A sum of squares for the transverse-field Ising model on a graph of six sites and seven bonds

Each site has a spin ½ with Pauli matrices X, Y, Z, and a string is a product of these. Enclose the lowest eigenvalue E₀ of
  (a) H = 2Z₁Z₂ − 3Z₁Z₃ − 3Z₂Z₄ − 3Z₃Z₅ − 3Z₃Z₆ − 3Z₄Z₅ − 3Z₄Z₆ − X₁ − X₂ − 5X₃ − 5X₄ − 5X₅ − 5X₆
  (b) H = 2Z₁Z₂ + Z₁Z₃ + Z₂Z₄ + 3Z₃Z₅ + 3Z₃Z₆ + 3Z₄Z₅ + 3Z₄Z₆ − X₁ − X₂ − 4X₃ − 4X₄ − 2X₅ − 2X₆

Bounds are rounded outwards (lower ones down, upper ones up). Unless stated otherwise, percentages come from the rounded numbers as printed.

(a) Giving each term its own lowest eigenvalue, E₀ ≥ −42. The aim is to write the energy as a constant plus squares A†A, whose means cannot be negative. H is unchanged by the site permutations (5 6) and (1 2)(3 4). Average the ground state over the group that these generate, and write ≃ between operators that then have equal means. Then H ≃ 2Z₁Z₂ − 6Z₁Z₃ − 12Z₃Z₅ − 2X₁ − 10X₃ − 10X₅. In A†A, two strings with real coefficients leave a cross term only if they commute, and a relative factor i reverses that. Take
  A₁ = 2 + Z₁Z₂ − Z₂Z₄ − X₂
    A₁² = 7 + 4Z₁Z₂ − 4Z₂Z₄ − 4X₂ − 2Z₁Z₄ ≃ 7 + 4Z₁Z₂ − 4Z₁Z₃ − 4X₁ − 2Z₁Z₄
  A₂ = 8 − 4Z₃Z₅ − 2Z₄Z₅ − 5X₅ + 2iY₃Z₅
    A₂†A₂ = 113 − 64Z₃Z₅ − 32Z₄Z₅ − 80X₅ + 16Z₃Z₄ − 16X₃ − 20Y₃Y₅ ≃ 113 − 96Z₃Z₅ − 80X₅ + 16Z₃Z₄ − 16X₃ − 20Y₃Y₅
  A₃ = 4 − 2Z₂Z₄ − 4X₄ − iZ₄Y₅ − Z₃Z₄
    A₃†A₃ = 38 − 16Z₂Z₄ − 32X₄ − 8Z₃Z₄ + 4Z₂Z₃ + 8Y₄Y₅ ≃ 38 − 16Z₁Z₃ − 32X₃ − 8Z₃Z₄ + 4Z₁Z₄ + 8Y₃Y₅
Let W = 4A₁² + A₂†A₂ + 2A₃†A₃, and compare it with the energy term by term:
operator | coefficient in W | in 8H
Z₁Z₂ | 4·4 = 16 | 16
Z₁Z₃ | 4·(−4) + 2·(−16) = −48 | −48
Z₃Z₅ | −96 | −96
X₁ | 4·(−4) = −16 | −16
X₃ | −16 + 2·(−32) = −80 | −80
X₅ | −80 | −80
Z₁Z₄ | 4·(−2) + 2·4 = 0 | 0
Z₃Z₄ | 16 + 2·(−8) = 0 | 0
Y₃Y₅ | −20 + 2·8 = −4 | 0
1 | 4·7 + 113 + 2·38 = 217 | 0
So 8H ≃ W − 217 + 4Y₃Y₅. As ⟨W⟩ ≥ 0 and no string's mean exceeds 1 in size, E₀ ≥ (−217 − 4)/8 = −221/8 = −27.625.

For an upper bound, start from the state with X₁ = X₂ = X₃ = X₄ = X₅ = X₆ = 1. With c = cos θ and s = sin θ, U = exp(iθG/2) has U†PU = cP + i·sPG if P anticommutes with G. Apply U in turn for
  G = Z₁Y₂, c₁ = 21/29, s₁ = −20/29
  G = Z₂Y₄, c₂ = 15/17, s₂ = 8/17
  G = Z₁Y₃, c₃ = 15/17, s₃ = 8/17
  G = Z₃Y₆, c₄ = 24/25, s₄ = 7/25
Only products of the fixed strings have nonzero means in the starting state, so ⟨Z₁Z₂⟩ = s₁ = −20/29, ⟨Z₁Z₃⟩ = s₃ = 8/17, ⟨Z₂Z₄⟩ = s₂ = 8/17, ⟨Z₃Z₅⟩ = ⟨Z₄Z₅⟩ = 0, ⟨Z₃Z₆⟩ = s₄ = 7/25, ⟨Z₄Z₆⟩ = s₁s₂s₃s₄ = −1792/41905, ⟨X₁⟩ = c₁c₃ = 315/493, ⟨X₂⟩ = c₁c₂ = 315/493, ⟨X₃⟩ = c₃c₄ = 72/85, ⟨X₄⟩ = c₂ = 15/17, ⟨X₅⟩ = 1, ⟨X₆⟩ = c₄ = 24/25. This gives ⟨H⟩ = 2·(−20/29) − 3·(8/17) − 3·(8/17) − 3·(7/25) − 3·(−1792/41905) − 315/493 − 315/493 − 5·(72/85) − 5·(15/17) − 5 − 5·(24/25) ≤ −24.6394.

Hence −27.625 ≤ E₀ ≤ −24.6394, a gap of 12% of the trial energy's depth below the spectrum's mean (at 0). Numerically (uncertified) E₀ ≈ −26.0339, so the lower bound has 53% of the slack. Of the unrounded lower bound's slack in the ground state, in shares rounded to add up, the squares in turn hold 17%, 30%, 29%, and the leftover terms 24%.

(b) Term by term, E₀ ≥ −30. Average as before. Then H ≃ 2Z₁Z₂ + 2Z₁Z₃ + 12Z₃Z₅ − 2X₁ − 8X₃ − 4X₅. Take
  A₁ = 7 + 5Z₁Z₂ + 2Z₂Z₄ − 6X₂ + iY₂Z₄ + Z₁Z₄
    A₁†A₁ = 116 + 74Z₁Z₂ + 50Z₂Z₄ − 80X₂ + 34Z₁Z₄ − 2Z₁X₂Z₄ ≃ 116 + 74Z₁Z₂ + 50Z₁Z₃ − 80X₁ + 34Z₁Z₄ − 2X₁Z₂Z₃
  A₂ = 16 + Z₁Z₃ + 11Z₃Z₅ − 10X₃ − 5X₅ + 4iZ₃Y₆ − 2iZ₄Y₆ − Z₂Z₃
    A₂†A₂ = 524 + 32Z₁Z₃ + 352Z₃Z₅ − 320X₃ − 160X₅ − 32Z₂Z₃ + 22Z₁Z₅ − 10Z₁Z₃X₅ − 2Z₁Z₂ − 22Z₂Z₅ + 100X₃X₅ − 80Y₃Y₆ + 10Z₂Z₃X₅ − 16Z₃Z₄ ≃ 524 + 32Z₁Z₃ + 352Z₃Z₅ − 320X₃ − 160X₅ − 32Z₁Z₄ − 10Z₁Z₃X₅ − 2Z₁Z₂ + 100X₃X₅ − 80Y₃Y₅ + 10Z₁Z₄X₅ − 16Z₃Z₄
  A₃ = Z₂Z₄ − 6X₄ + 6X₅ + 3iY₄Z₅ − 2iZ₃Y₅ − 4iZ₄Y₅
    A₃†A₃ = 102 + 12Z₂Z₄X₅ + 6Z₂X₄Z₅ − 96X₄X₅ + 84Z₄Z₅ + 84Y₄Y₅ + 24Z₃Z₅ + 16Z₃Z₄ ≃ 102 + 12Z₁Z₃X₅ + 6Z₁X₃Z₅ − 96X₃X₅ + 108Z₃Z₅ + 84Y₃Y₅ + 16Z₃Z₄
Let W = A₁†A₁ + A₂†A₂ + A₃†A₃:
operator | in W | in 40H
Z₁Z₂ | 74 − 2 = 72 | 80
Z₁Z₃ | 50 + 32 = 82 | 80
Z₃Z₅ | 352 + 108 = 460 | 480
X₁ | −80 | −80
X₃ | −320 | −320
X₅ | −160 | −160
Z₁Z₄ | 34 − 32 = 2 | 0
X₁Z₂Z₃ | −2 | 0
Z₁Z₃X₅ | −10 + 12 = 2 | 0
X₃X₅ | 100 − 96 = 4 | 0
Y₃Y₅ | −80 + 84 = 4 | 0
Z₁Z₄X₅ | 10 | 0
Z₃Z₄ | −16 + 16 = 0 | 0
Z₁X₃Z₅ | 6 | 0
1 | 116 + 524 + 102 = 742 | 0
So 40H ≃ W − 742 + 8Z₁Z₂ − 2Z₁Z₃ + 20Z₃Z₅ − 2Z₁Z₄ + 2X₁Z₂Z₃ − 2Z₁Z₃X₅ − 4X₃X₅ − 4Y₃Y₅ − 10Z₁Z₄X₅ − 6Z₁X₃Z₅. Thus E₀ ≥ (−742 − 8 − 2 − 20 − 2 − 2 − 2 − 4 − 4 − 10 − 6)/40 = −20.05.

For an upper bound, take these blocks side by side (unnormalized, with Z = 1 on ↑):
  2|↑↑⟩ + 3|↑↓⟩ + 3|↓↑⟩ + |↓↓⟩ on sites 1 and 2, with ⟨X₁⟩ = ⟨X₂⟩ = 18/23, ⟨Z₁⟩ = ⟨Z₂⟩ = 3/23, ⟨Z₁Z₂⟩ = −13/23
  2|↑↑⟩ + |↑↓⟩ + 6|↓↑⟩ + |↓↓⟩ on sites 3 and 5, with ⟨X₃⟩ = 13/21, ⟨Z₃⟩ = ⟨Z₃Z₅⟩ = −16/21, ⟨X₅⟩ = 8/21, ⟨Z₅⟩ = 19/21
  2|↑↑⟩ + |↑↓⟩ + 6|↓↑⟩ + |↓↓⟩ on sites 4 and 6, with ⟨X₄⟩ = 13/21, ⟨Z₄⟩ = ⟨Z₄Z₆⟩ = −16/21, ⟨X₆⟩ = 8/21, ⟨Z₆⟩ = 19/21
A term's mean is the product of its parts' means in the blocks. This gives ⟨H⟩ = 2·(−13/23) + (3/23)·(−16/21) + (3/23)·(−16/21) + 3·(−16/21) + 3·(−16/21)·(19/21) + 3·(−16/21)·(19/21) + 3·(−16/21) − 18/23 − 18/23 − 4·(13/21) − 4·(13/21) − 2·(8/21) − 2·(8/21) ≤ −18.0780.

Hence −20.05 ≤ E₀ ≤ −18.0780, a gap of 11% of the trial energy's depth below the spectrum's mean (at 0). Numerically E₀ ≈ −18.7174, so the lower bound has 68% of the slack. The squares hold 5%, 14%, 9%, and the leftover terms 72%.